Ising model on the Cairo pentagonal lattice, with J₁, J₂, W and h

The infinite Cairo pentagonal lattice has sites (0,0), (4,4) of type A and (1,−3), (−3,−1), (3,1), (−1,3) of type B, repeated with periods (8,0) and (0,8), with metric R² = x² + y². Each site has a spin σ = ±1, and H = Σ J σᵢσⱼ + Σ W σᵢσⱼσₖ − Σ h σᵢ, counting each pair once, with couplings labelled by symmetry class. W acts on every image of the triangle (5,−1), (0,0), (3,1) (4/3 per site).

class | R² | example | pairs per site
1 | 8 | (5,−1) to (3,1), B–B | 1/3
2 | 10 | (0,0) to (3,1), A–B | 4/3

Bound the ground-state energy per site, E₀, for (J₁, J₂, W, h) = (3, −2, 1, 1), (6, 4, −1, 11) and (4, 1, −1, 3).

With spatial averages M = ⟨σ⟩, C = ⟨σᵢσⱼ⟩ and T = ⟨σᵢσⱼσₖ⟩, the energy per site is E = (1/3)J₁C₁ + (4/3)J₂C₂ + (4/3)WT − (1/3)hM_A − (2/3)hM_B. An inequality that holds in every state of a small cluster can be averaged over all the cluster's symmetry images. That makes it a linear constraint on these moments in any configuration, periodic or not. Below, a, b, c, … are the values on a cluster's sites, in order, and brackets give the classes of their pairs. Each step adds a constraint that the last optimum violates, and minimizes E again. The steps were picked from a wider search, with the final certificate known.

For (3, −2, 1, 1), E = −(1/3)M_A − (2/3)M_B + C₁ − (8/3)C₂ + (4/3)T. Term by term, E ≥ −6 at the moments (M_A, M_B, C₁, C₂, T) = (1, 1, −1, 1, −1).
On the pair a (5,−1), b (3,1) [types BB; in class 1], L₁ = ⟨(1−a)(1−b)⟩ = 1 − 2M_B + C₁ ≥ 0. It was −2 at the last optimum; now linear programming gives E ≥ −16/3 at (1, 0, −1, 1, −1).
On (0,0), (3,1) [types AB; in class 2], L₂ = ⟨(1−a)(1+b)⟩ = 1 − M_A + M_B − C₂ ≥ 0. It was −1; now E ≥ −5 at (0, 0, −1, 1, −1).
On the triangle a (5,−1), b (0,0), c (3,1) [types BAB; bc in class 2; abc in T], ⟨(1−a)(1−b)(1+c) + (1−a)(1+b)(1−c)⟩ = 2 − 2M_B − 2C₂ + 2T, so L₃ = 1 − M_B − C₂ + T ≥ 0. It was −1; now E ≥ −4 at (−1, −1, −1, 1, −1).
On the sites of L₁, L₄ = ⟨(1+a)(1+b)⟩ = 1 + 2M_B + C₁ ≥ 0. It was −2; now E ≥ −11/3 at (0, 0, −1, 1, 0).
On a (4,4), b (3,1), c (0,0), d (−1,3), e (1,5) [types ABABB; de in class 1; ab, bc, cd, ea in 2], one of a = b, b = c, c = d, d ≠ e, e = a must fail. Their failure rates obey 4(1 − C₂)/2 + (1 + C₁)/2 ≥ 1, or L₅ = 3 + C₁ − 4C₂ ≥ 0. It was −2; now E ≥ −19/6 at (1/2, 0, −1, 1/2, −1/2).
The certificate is E + 19/6 = (1/3)L₂ + (4/3)L₃ + (1/6)L₄ + (1/4)L₅ + (7/12)(1 + C₁), in which no term is negative. From above, a search of periodic cells suggests σ = −1 only at (1,−3), (−3,−1), (0,0), (3,1), (−1,3), with periods (8,8), (8,−8) (12-site cell). Per cell 4 of 4 and 4 of 16 pairs are antiparallel, which matches the optimum, so E₀ = −19/6.
Relative to the ordering energy (a uniformly random configuration’s energy minus this one’s), 19/6, the gap went 89%, 68%, 58%, 26%, 16%, 0, and dropping one constraint reopens it to 5.3% (L₂), 26% (L₃), 5.3% (L₄) or 16% (L₅). For general couplings the multipliers are h/3 on L₂, 4W/3 on L₃, (4W − 3h)/6 on L₄, (−4J₂ − 4W − h)/12 on L₅ and (4J₁ + 4J₂ − 4W + 7h)/12 on (1 + C₁). Varying h alone, the proof holds for 0 ≤ h ≤ 4/3.

For (6, 4, −1, 11), E = −(11/3)M_A − (22/3)M_B + 2C₁ + (16/3)C₂ − (4/3)T. With L₁ to L₅, E ≥ −47/3 at (1, 1, 1, −1, 1).
On the sites of L₂, L₆ = ⟨(1−a)(1−b)⟩ = 1 − M_A − M_B + C₂ ≥ 0. It was −2; now E ≥ −26/3 at (0, 0, −1, −1, 1).
On the sites of L₃, ⟨(1−a)(1−b)(1−c) + (1−a)(1+b)(1+c)⟩ = 2 − 2M_B + 2C₂ − 2T, so L₇ = 1 − M_B + C₂ − T ≥ 0. It was −1; now E ≥ −22/3 at (0, 0, −1, −1, 0).
On a (0,0), b (−1,3), c (1,5), d (4,4), e (3,1) [types ABBAB; bc in 1; ab, cd, de, ea in 2], one of a ≠ b, b ≠ c, c ≠ d, d ≠ e, e ≠ a must fail. Their failure rates obey 4(1 + C₂)/2 + (1 + C₁)/2 ≥ 1, or L₈ = 3 + C₁ + 4C₂ ≥ 0. It was −2; now E ≥ −43/6 at (1/2, 0, −1, −1/2, 1/2).
On (5,−1), (0,0), (3,1) [types BAB; ac in class 1; abc in T], ⟨(1−a)(1−b)(1−c) + (1+a)(1−b)(1+c)⟩ = 2 − 2M_A + 2C₁ − 2T, so L₉ = 1 − M_A + C₁ − T ≥ 0. It was −1; now E ≥ −103/15 at (1/5, 1/5, −3/5, −3/5, 1/5).
On a (5,−1), b (0,0), c (8,0), d (3,1), e (4,4) [types BAABA], add these lines, whose means follow the arrows:
  −b − 2e → −3M_A
  −2(a + d) → −4M_B
  2ad → 2C₁
  2de + ac + bd → 4C₂
  be − ce → 0, in a further class 5, with R² = 32
  −abd − 2ade → −3T
Over 2⁵ states the least sum is −4, so L₁₀ = 4 − 3M_A − 4M_B + 2C₁ + 4C₂ − 3T ≥ 0. It was −8/5; now E ≥ −137/21 at (−1/7, 3/7, −1/7, −5/7, −1/7).
On the sites of L₁₀, add:
  −e → −M_A
  −(a + d) → −2M_B
  ad → C₁
  2de + ac + bd → 4C₂
  be − ce → 0, in class 5
  −ade → −T
Over 2⁵ states the least sum is −3, so L₁₁ = 3 − M_A − 2M_B + C₁ + 4C₂ − T ≥ 0. It was −4/7; now E ≥ −19/3 at (0, 1/2, 0, −1/2, 0).
The certificate is E + 19/3 = (4/3)L₁ + (17/6)L₆ + (1/2)L₇ + (1/6)L₁₀ + (1/3)L₁₁. Take σ = −1 only where x − y ≡ 0, 6, 10 mod 16 (12-site cell). Per cell 2 of 4 and 12 of 16 pairs are antiparallel, which matches the optimum, so E₀ = −19/3.
Relative to the ordering energy, 19/3, the gap went 147%, 37%, 16%, 13%, 8.4%, 3.0%, 0, and dropping one constraint reopens it to 28% (L₁), 47% (L₆), 7.9% (L₇), 3.5% (L₁₀) or 3.0% (L₁₁). As M_A = (1/4)L₁ − (1/2)L₆ + (1/2)L₇ − (1/4)L₁₀ + (1/4)L₁₁, any configuration within ε of E₀ has −(3/2)ε ≤ M_A ≤ ε.

For (4, 1, −1, 3), E = −M_A − 2M_B + (4/3)C₁ + (4/3)C₂ − (4/3)T. With L₁ to L₁₁, E ≥ −13/6 at (−1/2, 0, −1, −1/2, 1/2).
The certificate is E + 13/6 = (1/3)L₁ + (1/3)L₇ + (1/4)L₉ + (1/4)L₁₀ + (1/4)(1 + C₁). Take σ = +1 only at (1,−3), (5,−1), (−5,1), (−1,3), (4,4), with periods (8,8), (8,−8) (12-site cell). Per cell 4 of 4 and 12 of 16 pairs are antiparallel, which matches the optimum, so E₀ = −13/6.
Relative to the ordering energy, 13/6, dropping one constraint reopens the gap to 31% (L₁), 7.7% (L₇), 7.7% (L₉) or 7.7% (L₁₀). The simpler choice of σ = +1 everywhere has moments (1, 1, 1, 1, 1), so the certificate's nonzero term is 1 + C₁ = 2, and it lies (1/4)·2 = 1/2 above the lower bound.

The searches whose results were kept took 0.3 s.